Relaxation rate of a birth–death process with mate-limited reproduction

A count n = 0, 1, 2, … rises by one at rate b(n) = 6 + 0.5n²/(n + 6) (inflow + mate-limited reproduction) and falls by one at rate d(n) = 6 min(n, 3) + max(n − 3, 0) (service + impatience). Bound the generator's gap Δ, with no cut-off on n.

Bounds are rounded outwards (lower ones down, upper ones up), and the constant B in Hardy's inequality is rounded up. Percentages come from the printed bounds.

For any observable f, the differences f(n+1) − f(n) decay under a tridiagonal matrix whose row n is −d(n), a(n) = b(n) + d(n+1), −b(n+1). Constants drop out, so its lowest level is Δ. A positive trial vector with successive ratios v(n) gives Chen's Barta-type bound Δ ≥ inf κ(n), κ = a(n) − d(n)/v(n−1) − b(n+1)v(n).
With v = 1, κ = (n² + 13n + 78)/[2(n + 6)(n + 7)] for n ≥ 3, and runs 83/14, 163/28, 5.75, 0.7, 73/110, 7/11, …. Its infimum is the limit n → ∞, so Δ ≥ 1/2.
With v = 13/9, κ = (20n³ + 1093n² + 9797n + 27966)/[234(n + 6)(n + 7)] for n ≥ 3, and runs 3.230, 4.890, 6.553, 3.216, 3.338, 3.457, …. Its least value is at n = 3, so Δ ≥ 3.21.

From π(n+1)/π(n) = b(n)/d(n+1), the equilibrium π runs 0.361, 0.361, 0.182, 0.063, 0.022, 0.0074, 0.0025, …, with median 1. Hardy's inequality gives Δ ≥ 1/(4B), where B is the largest product of a tail's probability and the resistance Σ1/(πb) between it and the median. From the unrounded π, the largest on each side are 1/b(0) = 1/6 for n = 0 and 0.0962 × 1.33 for n ≥ 3. So Δ ≥ 1/(4 × 0.167) ≥ 1.49.

To force κ ≥ x, take p(n) = b(n+1)v(n) from the pivots p(n) = a(n) − x − b(n)d(n)/p(n−1):
n | b | d | a | p at x = 4.1, rounded down | at 4.2, up
0 | 6 | 0 | 12 | 7.9 | 7.8
1 | 85/14 | 6 | 253/14 | 9.36 | 9.202
2 | 6.25 | 12 | 24.25 | 12.13 | 11.9
3 | 6.5 | 18 | 25.5 | 11.75 | 11.47
4 | 6.8 | 19 | 26.8 | 11.7 | 11.34
5 | 157/22 | 20 | 619/22 | 11.83 | 11.36
6 | 7.5 | 21 | 29.5 | 12.08 | 11.44
7 | 205/26 | 22 | 803/26 | 12.42 | 11.53
8 | 58/7 | 23 | 226/7 | 12.84 | 11.56
9 | 8.7 | 24 | 33.7 | 13.33 | 11.44
10 | 9.125 | 25 | 35.125 | 13.91 | 10.99
11 | 325/34 | 26 | 1243/34 | 14.59 | 9.745
12 | 10 | 27 | 38 | 15.39 | 6.094
13 | 397/38 | 28 | 1499/38 | – | −12.75
As p(12) ≥ (7/5)b(13), continue with v = 7/5. Then κ(13 + j) − 4.1 ≥ (3j³ + 131j² + 1434j + 1162)/[35(j + 19)(j + 20)] ≥ 0, so Δ ≥ 4.1. The pivot −12.75 shows that a finite block has a level at or below 4.2, so Δ ≤ 4.2.

The same two tests, with x optimized:
pivots kept | tail v | Δ ≥ | Δ ≤ | width over the best upper bound | seconds
4 | 13/8 | 3.51 | 5.96 | 59% | 0.07
9 | 14/9 | 4.038 | 4.46 | 10% | 0.07
13 | 7/5 | 4.122 | 4.212 | 2.2% | 0.08
17 | 4/3 | 4.1322 | 4.151 | 0.45% | 0.07
21 | 9/7 | 4.13402 | 4.1373 | 0.079% | 0.07
26 | 11/9 | 4.13431 | 4.13461 | 0.0073% | 0.07
30 | 6/5 | 4.13431 | 4.13436 | 0.0012% | 0.07

So 4.13431 ≤ Δ ≤ 4.13436, a width of 0.0012% of the upper bound. Hardy reaches 36% of that bound, and v = 13/9 reaches 78%. The test function n has ⟨b⟩/Var n ≈ 6.135/1.225, about 1.21 times that bound (uncertified).